Using the spin of an open shell in a 2-RDM bound: 7 electrons in 6 orbitals of the radical cation of difluoroacetylene with its C3–F4 bond stretched to 2.05 Å

C₂F₂⁺, the radical cation of difluoroacetylene (SMILES FC#CF, with its heavy atoms numbered from the left), with its C3–F4 bond stretched from 1.23 to 2.05 Å. Bond lengths in Å: C2–C3 1.23. We keep 7 electrons in 6 atom-centred combinations of ROHF/6-31G* orbitals of the doublet, and freeze the other 22. They are 1 = sp(C3→F4), 2 = p(F4→C3), 3 = py(F1), 4 = py(F4), 5 = py(C2), 6 = py(C3).

H = Σ h_pq E_pq + ½ Σ (pq|rs)(E_pq E_rs − δ_qr E_ps), where E_pq = a_p†a_q + b_p†b_q, and a and b annihilate up and down electrons. Our bounds are for this finite model, defined by these rounded integrals, with h_pq = h_qp, (pq|rs) = (qp|rs) = (rs|pq) and all others zero. All energies are in millihartree.
h11 = −2772, h22 = −3428, h33 = −2722, h44 = −3380, h55 = −2254, h66 = −2425, h12 = −67, h34 = 1, h35 = −131, h36 = 12, h45 = −2, h46 = −9, h56 = −145
(11|11) = 705, (11|22) = 346, (11|33) = 184, (11|44) = 314, (11|55) = 303, (11|66) = 580, (22|22) = 928, (22|33) = 121, (22|44) = 840, (22|55) = 166, (22|66) = 263, (33|33) = 943, (33|44) = 117, (33|55) = 380, (33|66) = 212, (44|44) = 945, (44|55) = 159, (44|66) = 246, (55|55) = 671, (55|66) = 366, (66|66) = 652
(12|12) = 7, (14|14) = 1, (15|15) = 5, (16|16) = 73, (24|24) = 48, (26|26) = 1, (35|35) = 5, (36|36) = 1, (56|56) = 7
(11|12) = 4, (11|35) = −7, (11|36) = 6, (11|45) = −1, (11|56) = −13, (22|12) = −26, (22|34) = −1, (22|35) = −2, (22|36) = 2, (22|45) = 4, (22|46) = −5, (22|56) = −4, (33|35) = −7, (33|36) = 12, (33|46) = −1, (33|56) = −11, (44|12) = −26, (44|34) = −1, (44|35) = −2, (44|36) = 2, (44|45) = 5, (44|46) = −7, (44|56) = −4, (55|12) = −2, (55|35) = −4, (55|36) = −5, (55|46) = −2, (55|56) = −1, (66|12) = −3, (66|35) = −9, (66|36) = 4, (66|45) = −1, (66|46) = −4, (66|56) = 1
(12|46) = 1, (13|15) = −1, (13|16) = 3, (14|16) = 3, (14|24) = −2, (15|16) = −11, (15|24) = −1, (15|26) = −1, (16|24) = 4, (16|25) = 1, (16|26) = 1, (35|36) = −1, (35|56) = −2, (36|56) = −1

How cheaply can we narrow the window on the energy E of the lowest doublet, and how much comes from its spin alone? The variational 2-RDM (two-electron reduced density matrix) lower bound, or bootstrap, is a semidefinite program. Its unknowns are the one- and two-body moments (expectation values), and it minimizes ⟨H⟩ under conditions that the true state meets. The moments that it finds, the minimizer, need not be those of any state. They can be taken real, and averaged over spin rotations and the changes of orbitals' signs that leave H unchanged. For an open shell, averaging over rotations makes the program smaller but the bound weaker. We start with the sum rules ⟨N⟩ = 7, ⟨E_pq N⟩ = 7⟨E_pq⟩ and ⟨S²⟩ = ¾, and with ⟨O†O⟩ ≥ 0 for every O that removes two electrons (the P condition), adds two (Q) or moves one (G). Our plan from the start is to take the state with Sz = S in place of the average over rotations. In the first step we compare that with some cheap conditions, and then we set a target for the gap. At each later step we try further conditions, going on to larger ones, up to a limit, if none gains much. We shortlist them by their results, and from that list keep the cheapest that meets the target, or else the cheapest that gains at least three quarters as much as the best.

For orbital 1, say, α1 = a1†a1, β1 = b1†b1, α1′ = 1 − α1, n1 = E11, m1 = 2 − n1, q1 = n1 − 1, S1 is its spin, and z1 and s1 project on zero and single occupation. A configuration lists the number of electrons in each orbital. The upper bound comes from a trial state, here the lowest doublet eigenvector, at −13939.90. Its main configurations, with their weights rounded down, are 112201 38.8%, 112210 28.6%, 111211 10.6%, 202210 4.3%, 202201 3.8%, 022201 3.5%. Numbers are computed in floating point unless they are called proved. Proved bounds are rounded outwards. Unproved energies and gains can be off by 1 in their last digit, as we round them so that they add up. Working uses the printed numbers, an expectation value given without working uses the unrounded moments, and a 0 may be a small number rounded.

Step 1. P, Q and G give −13951.54, which leaves a gap of 11.64. We show a few of the moments, rounded, in units of 10⁻⁴. We mostly pick ones that differ a lot from the trial state's, or that a test below depends on.
moment | meaning | trial state | minimizer
m4 | holes in py(F4) | 147 | 1023
s2 | p(F4→C3) singly occupied | 8255 | 7795
q2m4 | excess electrons in p(F4→C3) times holes in py(F4) | 79 | 802
q5q6 | excess electrons in py(C2) times excess electrons in py(C3) | −464 | −613
S2·S6 | spin correlation of p(F4→C3) and py(C3) | −1008 | −1134
S5·S6 | spin correlation of py(C2) and py(C3) | −171 | −441
E65 | an electron from py(C2) to py(C3) | 4793 | 4950
Against the trial state, the minimizer changes the terms of H that move no electrons by −9.1. Among the others, it saves most on moving an electron from py(C2) to py(C3) (−4.7), then an electron from py(F4) to py(C3) (−3.1).

To find the numbered tests, we scan thousands of simple inequalities and equations at the minimizer, and pick a few that it breaks, favouring short ones with a large estimated gain.

(1) W = 8 S1·S2 + 3 S2·S6 vanishes unless p(F4→C3) has an unpaired electron. If only orbital 1 has one too, W ≥ −6, and if only 6 has, W ≥ −9/4. If both have, W is 11/4 in the quartet and −25/4 or ¾ in the doublets. So W ≥ −(25/4) s2.
⟨(25/4) s2 + 8 S1·S2 + 3 S2·S6⟩ = (25/4)(7795) + 8(−5789) + 3(−1134) ≈ −995, which is impossible. The trial state gives 1290.

(2) An odd number of electrons in py(F1), py(C2) and py(C3) leaves a net spin. With Y = m3 − q5 − q6 − 1 and T = S3 + S5 + S6, Y + 2Tz is odd, so its square is at least 1, and averaging over rotations gives 3Y² + 4T² ≥ 3.
⟨Y²⟩ = ⟨3 − m3 + 2 q5 + 2 q6 + 2 z3 − s5 − s6 − 2 m3q5 − 2 m3q6 + 2 q5q6⟩ = 30000 − 1846 + 2(−4052) + 2(−3610) + 2(11) − 5078 − 5988 − 2(472) − 2(−375) + 2(−613) = 366
⟨T²⟩ = ⟨¾ s3 + ¾ s5 + ¾ s6 + 2 S3·S5 + 2 S3·S6 + 2 S5·S6⟩ = ¾(1823) + ¾(5078) + ¾(5988) + 2(−991) + 2(181) + 2(−441) ≈ 7165
⟨3Y² + 4T² − 3⟩ = 3(366) + 4(7165) − 30000 = −242, which is impossible. The trial state gives 293. Mixing in 242/535 ≈ 45% of the trial state would repair it, so alone it can close at most that much of the gap.

(3) X = m4 − q1 − q2, or 4 less the electrons in sp(C3→F4), p(F4→C3) and py(F4), takes integer values, so X² ≥ X.
⟨X⟩ = ⟨m4 − q1 − q2⟩ = 1023 − 398 − 133 = 492
⟨X²⟩ = ⟨2 + m4 − s1 − s2 + 2 z4 + 2 q1q2 − 2 q1m4 − 2 q2m4⟩ = 20000 + 1023 − 8229 − 7795 + 2(38) + 2(−1747) − 2(−194) − 2(802) = 365
⟨½X(X − 1)⟩ = ½(365) − ½(492) = −63.5, which is impossible. The trial state gives 3.6.

Erdahl's T1 condition is ⟨O†O + OO†⟩ ≥ 0 for any sum O of products of three annihilators. The three-body terms cancel. Braces limit O to some orbitals. Three sets in braces give the orbitals for each of O's three factors. We can ask that a few orbitals have a positive reduced density matrix, with only the electron numbers and spins that the other orbitals can complete. Its higher moments are new unknowns, shared with any other condition on those orbitals.
A condition's cost is its number of Lagrange multipliers: one for an equation or inequality, and r(r + 1)/2 for each spin block with r rows, which makes 2034 for P, Q and G. Its least eigenvalue is that of its matrix at the current minimizer, in the moments' units, with a row for each distinct product of operators. Its gain is the rise in the bound when we add it and solve again. A density matrix has a row for each allowed state. Higher moments are chosen to make the least eigenvalue as large as possible, even where kept conditions share them.
Instead of averaging over rotations, we can take the member |ψ⟩ of the multiplet with Sz = S. Its up and down moments are then separate unknowns, the sum rules say that N↑ − 4, N↓ − 3 and S₊ = Σ a_p†b_p annihilate it, and each block has one change in Sz instead of one spin.
To search for good orbitals for a type of condition, we estimate the gains of many choices, solve with up to three of the most promising, and list the best. Other candidates may just take the orbitals of a numbered test. In all we solve with 14 conditions, and list 10.
condition | cost | least eigenvalue | gain
(2) alone | 1 | – | 0.05
(3) alone | 1 | – | 0.25
(3) for every choice of orbitals | 20 | – | 0.25
density matrix of {1,2,6} | 104 | −18 | 3.81
density matrix of {3,5,6} | 104 | −3.8 | 1.19
(1) for every choice of orbitals | 120 | – | 0.27
T1 on {3,4,5,6} | 220 | −49 | 1.33
density matrix of {1,2,5,6} | 846 | −8.9 | 6.96
T1 on {1,2,3}{1,2,5,6}{2,3,4,5,6} | 1901 | −224 | 4.72
P, Q and G for Sz = S | 5772 | – | 7.21
Taking Sz = S gains most in this table, but we put a low cap on the others' cost. Adding all of T1 instead would gain 5.72 at a cost of 2695. As planned, we take Sz = S from now on, and the gap falls to 4.43. We set a target of 0.5.

Step 2.
moment | meaning | trial state | minimizer
m4 | holes in py(F4) | 147 | 701
q2m4 | excess electrons in p(F4→C3) times holes in py(F4) | 79 | 498
q5q6 | excess electrons in py(C2) times excess electrons in py(C3) | −464 | −583
α4 − β4 | spin density of py(F4) | 79 | 451
α6 − β6 | spin density of py(C3) | 5588 | 5239

T2 is like T1, but for products of a creator followed by two annihilators. The negative eigenvalues of the whole T1 matrix, over spin orbitals, add up to −1130 in those units, with most weight on products of the orbitals 224 (10%), 116 (9%), 124 (7%) and 126 (6%). Those of T2 add up to −4895, led by 1†24 (7%), 2†12 (5%), 2†16 (5%) and 1†12 (3%).

(4) X = α5 + β5 + α6 + β6 − β3′ − 1 takes integer values, so X(X − 1) ≥ 0.
⟨½X(X − 1)⟩ = ⟨1 + 2 β3′ − α5 − β5 − α6 − β6 − β3′α5 − β3′β5 − β3′α6 − β3′β6 + α5β5 + α5α6 + β5α6 + α5β6 + β5β6 + α6β6⟩ = 10000 + 2(1224) − 4593 − 1358 − 5765 − 526 − 459 − 1201 − 767 − 76 + 445 + 548 + 838 + 231 + 43 + 156 = −36, which is impossible. The trial state gives 8.

(5) This tests the amplitude for moving an electron from sp(C3→F4) to p(F4→C3) with the T1 operators u = a2b2b4 and v = b1a2b4, writing (u,v) for ⟨u†v + vu†⟩.
(u,u) = ⟨α2β2β4 + α2′β2′β4′⟩ = ⟨β4′ + α2β2 − α2β4′ − β2β4′⟩ = 576 + 968 − 515 − 455 = 574
(v,v) = ⟨β1α2β4 + β1′α2′β4′⟩ = ⟨β4′ + β1α2 − β1β4′ − α2β4′⟩ = 576 + 3211 − 195 − 515 = 3077
(u,v) = ⟨−b2†b1α2 + b2†b1β4′⟩ = −1535 + 35 = −1500
For O = 2u + v, (O,O) = 4(574) + 3077 + 4(−1500) = −627, which is impossible. The trial state gives 96.

(6) X = m3 − q5, or 3 less the electrons in py(F1) and py(C2), takes integer values, so X² ≥ X.
⟨X⟩ = ⟨m3 − q5⟩ = 1780 − (−4049) = 5829
⟨X²⟩ = ⟨1 + 3 α3′ + 3 β3′ − α5 − β5 + 2 α3′β3′ − 2 α3′α5 − 2 β3′α5 − 2 α3′β5 − 2 β3′β5 + 2 α5β5⟩ = 10000 + 3(556) + 3(1224) − 4593 − 1358 + 2(15) − 2(555) − 2(459) − 2(35) − 2(1201) + 2(445) = 5809
⟨½X(X − 1)⟩ = ½(5809) − ½(5829) = −10, which is impossible. The trial state gives 8.8.

Spin-resolved P, Q and G count only the part of O|ψ⟩ whose spin equals its Sz = M ≥ 0. With O′ = [S₊, O] and O″ = [S₊, O′], its squared norm is ⟨O†O⟩ − ⟨O′†O′⟩/(2M + 2) + ⟨O″†O″⟩/(2(2M + 2)(2M + 3)). The quadrupole sum rules say that all two-body operators of spin 2 have zero expectation in a doublet.
We solve with 15 conditions, and list 12. From a long list like this one we also drop some at random, but never the best of all.
condition | cost | least eigenvalue | gain
(5) with any coefficients | 3 | −129 | 0.32
(6) for every choice of orbitals | 15 | – | 0.04
T1 on {2}{4}{1,2} | 22 | −130 | 0.35
density matrix of {3,5} | 26 | – | 0.04
T2 on {1,2}†{2}{4} | 48 | −123 | 0.73
(4) for every choice of orbitals | 60 | – | 0.12
quadrupole sum rules | 120 | – | 0.35
density matrix of {3,5,6} | 218 | – | 0.79
density matrix of {1,2,4} | 218 | – | 2.28
spin-resolved P | 786 | −18 | 0.06
spin-resolved Q | 786 | −7.1 | 0.09
spin-resolved G | 3294 | −64 | 0.84
We keep the density matrix of {1,2,4}, and the gap falls to 2.15.

Step 3.
moment | meaning | trial state | minimizer
m4 | holes in py(F4) | 147 | 276
α5 − β5 | spin density of py(C2) | 3336 | 3261
α6 − β6 | spin density of py(C3) | 5588 | 5500
S5·S6 | spin correlation of py(C2) and py(C3) | −171 | −251
E64 | an electron from py(F4) to py(C3) | 1086 | 1241

The negative eigenvalues of T1 add up to −421, led by 256 (6%), 116 (6%), 156 (6%) and 126 (6%). Those of T2 add up to −2051, led by 2†11 (3%), 2†12 (3%), 2†16 (3%) and 1†12 (3%).

(7) In a doublet, the spins of sp(C3→F4) and p(F4→C3) are correlated equally along every axis, since 3 S1z S2z − S1·S2 has spin 2, which can't couple ½ to ½.
⟨3 S1z S2z − S1·S2⟩ = ⟨½ α1α2 − ½ β1α2 − ½ α1β2 + a1†b2†b1a2 + ½ β1β2⟩ = ½(249) − ½(3203) − ½(4887) + 3902 + ½(25) = −6, which is impossible.

T2′ extends T2 by letting each of its two squares add its own single annihilators, on any of the same orbitals, to O.
We solve with 16 conditions, and list 11.
condition | cost | least eigenvalue | gain
quadrupole sum rules | 120 | – | 0.16
T2′ on {1,2} | 216 | 7.1 | 0.00
density matrix of {3,5,6} | 218 | – | 0.43
T2 on {3,5,6}†{4}{1,2} | 384 | −8.4 | 0.01
spin-resolved P | 786 | −5.8 | 0.04
spin-resolved Q | 786 | −4.3 | 0.03
density matrices of {1,2,3}, {1,2,6}, {3,5,6} and {4,5,6} | 872 | – | 0.76
T2′ on {3,5,6} | 1896 | −9.0 | 0.14
T1 on {1,2,3,5,6} | 2660 | −21 | 0.80
spin-resolved G | 3294 | −23 | 0.39
T2 on {1,2,4,5,6}†{1,2}{1,2,6} | 3320 | −15 | 0.06
We keep the density matrices of {1,2,3}, {1,2,6}, {3,5,6} and {4,5,6}, and the gap falls to 1.39.

Step 4.
moment | meaning | trial state | minimizer
m4 | holes in py(F4) | 147 | 256
q1q6 | excess electrons in sp(C3→F4) times excess electrons in py(C3) | −280 | −374
α4 − β4 | spin density of py(F4) | 79 | 145
α6 − β6 | spin density of py(C3) | 5588 | 5526
E64 | an electron from py(F4) to py(C3) | 1086 | 1221
Against the trial state, the minimizer changes the terms of H that move no electrons by +0.58. Among the others, it saves most on moving an electron from py(F4) to py(C3) (−0.81), then an electron from py(C2) to py(C3) (−0.49), then a pair from sp(C3→F4) to py(C3) (−0.38).

The negative eigenvalues of T1 add up to −299, led by 126 (10%), 156 (5%), 116 (5%) and 125 (5%). Those of T2 add up to −1427, led by 2†12 (5%), 1†12 (4%), 2†16 (3%) and 2†11 (3%).

(8) This tests the amplitude for moving an electron from py(C2) to py(C3) with the T1 operators u = b1b2b6, v = b1b2b5 and w = b4b5b6.
(u,u) = ⟨β1β2β6 + β1′β2′β6′⟩ = ⟨1 − β1 − β2 − β6 + β1β2 + β1β6 + β2β6⟩ = 22
(v,v) = ⟨β1β2β5 + β1′β2′β5′⟩ = ⟨1 − β1 − β2 − β5 + β1β2 + β1β5 + β2β5⟩ = 135
(w,w) = ⟨β4β5β6 + β4′β5′β6′⟩ = ⟨β4′ − β4′β5 − β4′β6 + β5β6⟩ = 37
(u,v) = ⟨−b6†b5 + b6†b5β1 + b6†b5β2⟩ = −67
(u,w) = ⟨b1†b2†b5b4⟩ = 11
(v,w) = ⟨−b1†b2†b6b4⟩ = −33
For O = 6u + 3v + w, (O,O) = 36(22) + 9(135) + 37 + 36(−67) + 12(11) + 6(−33) = −434, which is impossible. The trial state gives 57.

(9) In a doublet, the spins of sp(C3→F4) and py(F4) are correlated equally along every axis, since S1·S4 − 3 S1z S4z has spin 2, which can't couple ½ to ½.
⟨S1·S4 − 3 S1z S4z⟩ = ⟨½ α1α4′ − ½ β1α4′ − ½ α1β4′ − a1†b4†b1a4 + ½ β1β4′⟩ = ½(41) − ½(20) − ½(90) − 9 + ½(63) = −12, which is impossible.

We solve with 17 conditions, and list 12.
condition | cost | least eigenvalue | gain
(8) with any coefficients | 6 | −9.5 | 0.06
quadrupole sum rules | 120 | – | 0.24
T2′ on {1,2} | 216 | 7.5 | 0.00
T1 on {1,4}{2,5}{5,6} | 462 | −9.5 | 0.06
spin-resolved P | 786 | −6.4 | 0.04
spin-resolved Q | 786 | −3.2 | 0.02
density matrices of {1,2,5}, {1,3,4}, {1,3,5} and {3,4,5} | 872 | – | 0.05
T1 on {1,2,3,5,6} | 2660 | −16 | 0.26
spin-resolved G | 3294 | −32 | 0.24
T2′ on {1,3,4,5,6}†{1,2,4}{1,2,4} | 5496 | −17 | 0.11
all of T1 | 8610 | −25 | 0.63
T2 on {1,2}†{1,2,3,5}{1,2,4,5,6} | 9002 | −18 | 0.18
The last addition has raised the gain of the quadrupole sum rules from 0.16 to 0.24. We keep all of T1, and the gap falls to 0.76.

Step 5.
moment | meaning | trial state | minimizer
m4 | holes in py(F4) | 147 | 206
q2 | excess electrons in p(F4→C3) | −192 | −155
α4 − β4 | spin density of py(F4) | 79 | 104
α6 − β6 | spin density of py(C3) | 5588 | 5557
E64 | an electron from py(F4) to py(C3) | 1086 | 1160

The whole T1 matrix has hardly any negative part. The negative eigenvalues of T2 add up to −193, led by 2†11 (6%), 1†12 (6%), 2†12 (5%) and 2†15 (3%).

(10) In a doublet, the spins of sp(C3→F4) and py(C3) are correlated equally along every axis, since 3 S1z S6z − S1·S6 has spin 2, which can't couple ½ to ½.
⟨3 S1z S6z − S1·S6⟩ = ⟨½ α1α6 − ½ β1α6 − ½ α1β6 + a1†b6†b1a6 + ½ β1β6⟩ = ½(3464) − ½(2309) − ½(189) + (−519) + ½(41) = −15.5, which is impossible.

We solve with 13 conditions, and list 11.
condition | cost | least eigenvalue | gain
quadrupole sum rules | 120 | – | 0.08
density matrix of {1,3,4} | 218 | – | 0.00
spin-resolved P | 786 | −0.72 | 0.01
spin-resolved Q | 786 | −1.3 | 0.01
density matrices of {1,2,5}, {1,3,4}, {1,3,5} and {1,3,6} | 872 | – | 0.04
T2′ on {1,2,3} | 1896 | 5.2 | 0.00
T1 on {1,2,3,5,6} | 2660 | 0.04 | 0.00
spin-resolved G | 3294 | −13 | 0.07
T2 on {1,3,5,6} | 8432 | −0.31 | 0.00
T2 on {2,3,5,6}†{3,5,6}{1,2,3,5,6} | 15852 | −1.5 | 0.01
T2 on {1,2,3,4,5,6}†{1,2,3,5,6}{1,2,3,5,6} | 47970 | −10 | 0.16
The last addition has cut the gain of T1 on {1,2,3,5,6} from 0.26 to 0.00. We keep T2 on {1,2,3,4,5,6}†{1,2,3,5,6}{1,2,3,5,6}, and the gap falls to 0.60.

Step 6.
moment | meaning | trial state | minimizer
m4 | holes in py(F4) | 147 | 206
q2 | excess electrons in p(F4→C3) | −192 | −154
α2 − β2 | spin density of p(F4→C3) | −1491 | −1467
α6 − β6 | spin density of py(C3) | 5588 | 5559
E64 | an electron from py(F4) to py(C3) | 1086 | 1154

The negative eigenvalues of T2 add up to −81, led by 1†12 (7%), 2†12 (6%), 1†24 (5%) and 4†14 (4%).

We solve with 8 conditions, and list 7.
condition | cost | least eigenvalue | gain
quadrupole sum rules | 120 | – | 0.05
density matrix of {1,3,4} | 218 | – | 0.00
spin-resolved Q | 786 | −0.85 | 0.00
spin-resolved P | 786 | −0.15 | 0.00
spin-resolved G | 3294 | −10 | 0.04
T2 on {1,2,3,4,5,6}†{1,2,4}{1,2,4,5,6} | 35550 | −7.7 | 0.20
T2′ on {1,2,4,5,6} | 36960 | −12 | 0.36
We keep T2 on {1,2,3,4,5,6}†{1,2,4}{1,2,4,5,6}, and the gap falls to 0.40.

That meets the target. All three spin-resolved conditions and the quadrupole sum rules, in place of our additions, would leave 3.15. Leaving out each addition in turn would lose 0.14, 0.10, 0.13, 0.05 and 0.20. So T2 on {1,2,3,4,5,6}†{1,2,3,5,6}{1,2,3,5,6}, the costliest that the target can spare, could now be dropped, which would save 47970 and leave a gap of 0.45. For comparison, P, Q and G for Sz = S would leave 1.29 with all of T1 at a cost of 8610, or 0.07 with all of T2′ at a cost of 109632.

For the conditions that we kept, the Lagrange multipliers write H as a constant plus terms with nonnegative expectation values (a sum-of-squares certificate, too long to print). Rounding them and the trial state, checking in exact arithmetic and rounding the result outwards proves −13940.31 ≤ E ≤ −13939.89.
Evaluating the certificate in the trial state shows where the remaining gap is, rounded so as to add up: 0.01 in P, 0.01 in Q, 0.10 in G, 0.06 in the density matrix of {1,2,4}, 0.01 in the density matrices of {1,2,3}, {1,2,6}, {3,5,6} and {4,5,6}, 0.07 in all of T1, 0.06 in T2 on {1,2,3,4,5,6}†{1,2,3,5,6}{1,2,3,5,6} and 0.08 in T2 on {1,2,3,4,5,6}†{1,2,4}{1,2,4,5,6}.